Closed-walk bounds for the Kitaev model on a 1/4-depleted honeycomb lattice, K = (1, 1, 1)

Spins 1/2, with their three Pauli matrices Γ, sit on an infinite honeycomb lattice with 1/4 of its sites removed. Its 2D cell has six sites (A1, A2, B1 to B4), and B4(−1,0) is B4 shifted by (−1,0) cells. Each cell's seven bonds form three symmetry classes:
class 1, K₁ = 1: A1–A2 (making dimers)
class 2, K₂ = 1: B1–B2, B3–B4(−1,0) (making dimers)
class 3, K₃ = 1: A1–B1, A1–B4, A2–B2(−1,1), A2–B3 (making three-site paths)
A site uses a different Γ for each of its bonds in H = Σ K ΓᵢΓⱼ. Bound the ground-state energy per site, e, without assuming a flux sector.

Bounds are rounded outwards (lower ones down, upper ones up). Gaps come from the printed bounds.

Kitaev's mapping turns H into free Majorana fermions with conserved bond signs uᵢⱼ = −uⱼᵢ = ±1. For the best signs, e = −⟨|ε|⟩/2, averaged over the eigenvalues ε of Mᵢⱼ = iKuᵢⱼ. Row sums show |ε| ≤ 3. The moments μₙ = ⟨εⁿ⟩ count closed walks, and odd loops cancel against their reverses. Let w₁ be the mean product of iu around these loops, from −1 (π flux) to 1:
w₁: A1–B1–B2–A2(1,−1)–A1(1,−1)–B4(1,−1)–B3(2,−1)–A2(2,−1)–B2(1,0)–B1(1,0)–A1(1,0)–A2(1,0)–B3(1,0)–B4, one 14-site loop a cell
With ΣK² = 3 at A1 and 2 at B1,
  μ₂ = 7/3
  μ₄ = 9
  μ₆ = 121/3
  μ₈ = 193
  μ₁₀ = 2867/3
  μ₁₂ = 4831
  μ₁₄ = 74305/3 + (14/3)w₁
  μ₁₆ = 384995/3 + (320/3)w₁
  μ₁₈ = 2011531/3 + 1464w₁

Cauchy–Schwarz gives e ≥ −√μ₂/2 ≥ −0.7638. An even polynomial that touches t = |ε| from above at 1 and 2 uses more:
  44 + 75t² − 12t⁴ + t⁶ − 108t = (t − 1)²(t − 2)²(11 + 6t + t²) ≥ 0.
Averaging gives 108⟨|ε|⟩ ≤ 454/3 for any flux. So e ≥ −227/324 > −0.7007.

For a trial sector, take u = 1 along each bond as listed, but −1 on A2–B2(−1,1), repeated in every cell. Then w₁ = 1, and this sector has μ₄ = 9 and μ₆ = 121/3. Hölder's inequality gives e ≤ −√(μ₂³/μ₄)/2 ≤ −0.5940, and polynomials under |ε| of degree 8, 12, 16, 20 and 60 give −0.6501, −0.6626, −0.6701, −0.6734 and −0.6794. An uncertified band sum is −0.6798.

Any even polynomial above |ε| on [0, 3] bounds e from below once every loop is given its worst flux. A linear program picks one of each degree, and Sturm's theorem checks it. The last two columns describe the uncertified optimum.
degree | loop types | e ≥ | relative gap to −0.6794 | touches at t | w₁
2 | 0 | −0.7638 | 12% | 1.5 | –
4 | 0 | −0.7323 | 7.8% | 1.3, 3.0 | –
6 | 0 | −0.6983 | 2.8% | 0.9, 2.2 | –
8 | 0 | −0.6949 | 2.3% | 0.8, 2.1, 3.0 | –
10 | 0 | −0.6869 | 1.1% | 0.6, 1.6, 2.3 | –
12 | 0 | −0.6856 | 0.91% | 0.6, 1.5, 2.2, 3.0 | –
14 | 1 | −0.6832 | 0.56% | 0.5, 1.3, 2.0, 2.3 | 1
16 | 1 | −0.6828 | 0.50% | 0.5, 1.3, 2.0, 2.3, 3.0 | 1
18 | 1 | −0.6817 | 0.34% | 0.4, 1.1, 1.6, 2.1, 2.4 | 1
20 | 1 | −0.6815 | 0.31% | 0.4, 1.1, 1.6, 2.1, 2.3, 3.0 | 1

The best lower bound is the table's entry for degree 20, from a separate polynomial that isn't printed. So −0.6815 ≤ e ≤ −0.6794. At degree 20, w₁ ≤ −0.72 would force e ≥ −0.6793, so over 14% of those 14-site rings have zero flux. The 0.0021 between the bounds is too wide for this energy argument to fix the sign of w₁.